An electron outside a neutral metal sphere

The sphere has radius a = 60 and charge 0, and the electron has ℓ = 8. At height z, with the centrifugal term included, v = 0.25/z − 0.25/(z + 120) − 66/(z + 60)². In atomic units H = −½ d²/dz² + V on the continuum z > 0, with a hard wall at 0 and V = −v. Enclose E, the lowest level.

Bounds are rounded outwards (lower ones down, upper ones up). Gaps and percentages come from the printed numbers.

Near 0, v ≈ 0.25/z − 49/2400, and far out v ≈ −36/(z + 60)² + 108000/(z + 60)⁴.

The positive function ψ = z (z + 46)^(−4.6) exp(−0.15z) has
  Hψ/ψ = V − 0.01125 + 0.25/z − 0.79/(z + 46) − 12.88/(z + 46)².
Interval arithmetic shows that this exceeds −0.0142 everywhere, so by Barta's theorem E does too.
Some values, each from the unrounded v:
z | z·v | V | Hψ/ψ
0.2 | 0.246 | −1.23 | −0.01409
0.6 | 0.238 | −0.397 | −0.01409
2 | 0.212 | −0.106 | −0.01408
3 | 0.194 | −0.0647 | −0.01408
5 | 0.162 | −0.0324 | −0.01407
6 | 0.147 | −0.0245 | −0.01407
10 | 0.0961 | −0.00961 | −0.01407
20 | 0.00804 | −4.02e-4 | −0.01408
30 | −0.0444 | 0.00148 | −0.01406

Temple's E ≥ ⟨H⟩ − variance/(ρ − ⟨H⟩) needs a floor ρ under all but one level. Counting nodes in a staircase below V gives ρ = −0.0001. The trial φ = z exp(−0.25z) has Hφ = z (−0.03125)exp(−0.25z) + (V + 0.25/z)φ, so ⟨H⟩ ≈ 0.031250 − 0.045245 = −0.013995, the first term being kinetic, with variance 2.39e-6. Subtracting 2.39e-6/0.0139 gives E ≥ −0.01417.

Lehmann's and Ritz's bounds from z (1 + (α − 0.25)z)exp(−αz), with a geometric sequence of α chosen afresh in each row. The moments (uncertified) are Ritz's, and the variance is that of the mixture with the highest Temple bound. Gaps are relative to the binding at the best upper bound.
functions | first α | ratio | ⟨z⟩ | ⟨v⟩ | variance | lower | upper | gap/binding | seconds, given the α
1 | 0.25 | – | 6.00 | 0.0452 | 2.4e-6 | −0.01417 | −0.01399 | 0.013 | 0.01
2 | 0.24 | 1.2 | 6.36 | 0.0424 | 1.2e-7 | −0.0140765 | −0.0140701 | 4.5e-4 | 0.02
3 | 0.2 | 1.2 | 6.39 | 0.0425 | 3.6e-10 | −0.014073264 | −0.014073247 | 1.2e-6 | 0.02
5 | 0.2 | 1.2 | 6.39 | 0.0425 | 1.9e-11 | −0.01407325592 | −0.01407325516 | 5.4e-8 | 0.02

So −0.01407325592 ≤ E ≤ −0.01407325516. Half of the variance comes from z < 9.5 with one function, and from z < 33 with 5. Relative to the binding energy, the earlier lower bound falls short of the best upper one by 0.90% (Barta). The state is bound by about 383 meV, 0.34 nm above the wall on average.

Varying a:
a | lower | upper
42 | −0.003793 | −0.003792
60 | −0.014074 | −0.014073
84 | −0.020160 | −0.020159
168 | −0.026552 | −0.026551
One more case was skipped as too weakly bound, if bound at all.